⁶⁴Ge in the f7/2–p3/2–p1/2–f5/2 shell model with a Gaussian force

⁶⁴Ge is modelled as twelve protons and twelve neutrons outside an inert ⁴⁰Ca core, in the finite basis of the orbits 0f7/2, 1p3/2, 1p1/2 and 0f5/2 at ε = 0, 2.1, 4 and 6.5 MeV. They interact only through the force v exp(−r₁₂²/(0.8 b)²), for oscillator orbitals of length b, with v = −48, −32, 16 and 80 MeV in triplet-even, singlet-even, triplet-odd and singlet-odd states. Bound the ground-state energy E, the lowest of 1.1×10⁹ levels.

Bounds are rounded outwards (lower ones down, upper ones up). Gaps come from the printed numbers, and each set of other percentages is rounded to sum to 100%, counting any unlisted rest.

Some diagonal elements of the interaction V, in MeV:
p3/2–p3/2, J = 0…3: −1.16, −0.35, −0.17, −1.66
p3/2–p1/2, J = 1, 2: −1.65, −1.66 (T = 0) and 0.29, −0.64 (T = 1)
p1/2–p1/2, J = 0, 1: −0.43, −1.01
Between J = 0 pairs in f7/2, p3/2, p1/2, f5/2, V ≈ [−1.26, −0.52, −0.42, −1.64; −0.52, −1.16, −1.03, −0.50; −0.42, −1.03, −0.43, −0.29; −1.64, −0.50, −0.29, −0.78].

Average over all determinants of protons (f7/2)⁸ (p3/2)⁴, neutrons (f7/2)⁸ (p3/2)⁴. Pair counts times means of the unrounded V, isospin 0 then 1, are 36·(−0.94669) + 84·(−0.13077) for f7/2–f7/2, 32·(−0.68454) + 96·(−0.02996) for f7/2–p3/2 and 10·(−1.26607) + 18·(−0.33614) for p3/2–p3/2. With Σε = 16.8, this centroid gives E ≤ −71.75.

H is the sum over 276 pairs of V + (ε₁ + ε₂)/23, whose lowest eigenvalues, with their (J, T), are at least −4.633 (1, 0), −3.021 (0, 1), −2.957 (3, 0), −2.838 (2, 0), −2.759 (1, 0), −2.176 (5, 0), −1.986 (4, 0) and −1.858 (7, 0). So E ≥ 276·(−4.633) ≥ −1278.71. By Yang's bound one pair state holds at most 24·18/(2·40) = 27/5 pairs, so filling the multiplets gives E ≥ (81/5)·(−4.633) + (81/5)·(−3.021) + (189/5)·(−2.957) + 27·(−2.838) + (81/5)·(−2.759) + (297/5)·(−2.176) + (243/5)·(−1.986) + (273/5)·(−1.858) ≥ −684.32.

Minimizing ⟨H⟩ over two-body density matrices that obey necessary conditions gives a lower bound. Coupled to good angular momentum, the matrix has 195 entries. D, Q and G require ⟨O†O⟩ ≥ 0 for O = aa, a†a† and a†a, and T1 and T2 require ⟨O†O + OO†⟩ ≥ 0 for a†a†a† and a†a†a, in blocks labelled by the rank and isospin of O. Where a row's optimum clearly violates a block not yet imposed, one is named.
conditions | blocks, largest size | E ≥ | gap | violated eigenvalue | time
D | 14, 8 | −1278.52 | 49767% | G(0, 1): −13 | 60 ms
DQ | 28, 8 | −569.81 | 20481% | G(0, 1): −5.6 | 0.2 s
DG | 30, 13 | −89.48 | 633% | Q(3, 0): −0.13 | 0.3 s
DQG | 44, 13 | −88.86 | 607% | T2(5/2, 1/2): −0.16 | 0.3 s
+T1 | 63, 61 | −88.15 | 578% | T2(3/2, 1/2): −0.12 | 3 s
+T2 | 84, 183 | −83.78 | 397% | – | 50 s
From above, Hartree–Fock (0.3 s) gives −74.17. So −83.78 ≤ E ≤ −74.17 MeV, with the lower bound from the +T2 row, whose own certificate isn't printed. Gaps to that upper bound are shares of 2.42 MeV, the trial state's gain below the centroid, and include that state's own error.

In the trial state, the DQG certificate's squares make up its gap of 14.69 MeV (G 91%, Q 8%, D 1%). Of its 16 G blocks, these matter most. Listed, from unrounded values, are the lowest eigenvalue at the DQ optimum, the MeV lost if the block is dropped, its squares' value in the trial state, and the main transitions in its leading square.
block | eigenvalue | loss | value | transitions
(0, 1) | −5.65 | 36 | 0.04 | 45% f7/2→f7/2, 33% f5/2→f5/2, 15% p3/2→p3/2
(1, 1) | −1.71 | 22 | 5.83 | 40% f5/2→f7/2, 17% f7/2→f7/2, 10% p1/2→p3/2
(2, 1) | −5.65 | 12 | 1.75 | 24% f5/2→f7/2, 17% p3/2→f7/2, 14% f7/2→f7/2
(1, 0) | −5.65 | 6.1 | 0.58 | 42% f7/2→f7/2, 39% f5/2→f7/2, 10% p3/2→p3/2
(3, 1) | −5.57 | 3.4 | 1.72 | 27% f5/2→f7/2, 21% f7/2→f7/2, 16% p3/2→p3/2
(3, 0) | −5.64 | 2.6 | 0.50 | 26% f7/2→f7/2, 17% f5/2→f5/2, 14% p3/2→f7/2
(2, 0) | −5.57 | 1.9 | 0.81 | 46% f5/2→f7/2, 15% p3/2→f7/2, 11% f7/2→p3/2
(4, 0) | −5.57 | 0.91 | 0.88 | 35% f5/2→f7/2, 26% f5/2→p3/2, 10% p1/2→f7/2

The orbits' occupations (uncertified), and the number of pairs in the fullest J = 0 isotriplet, with I the total spin:
optimum | f7/2 | p3/2 | p1/2 | f5/2 | pairs | ⟨I²⟩
DQ | 9.75 | 4.88 | 2.41 | 6.96 | 0.66 | −1936.0
DQG | 13.59 | 5.82 | 2.15 | 2.45 | 3.53 | 0.2
+T1 | 13.58 | 5.77 | 2.09 | 2.56 | 3.29 | 0.2
+T2 | 14.36 | 6.16 | 1.93 | 1.55 | 3.24 | 7.3
Hartree–Fock | 15.71 | 5.99 | 2.18 | 0.12 | 2.90 | 12.8

With ⟨H⟩ ≤ −74.17 added, the last rung proves that the lowest state has, on average, 9.81 to 16.00 nucleons in f7/2, 1.59 to 8.00 in p3/2, 0.00 to 4.00 in p1/2 and 0.00 to 6.72 in f5/2.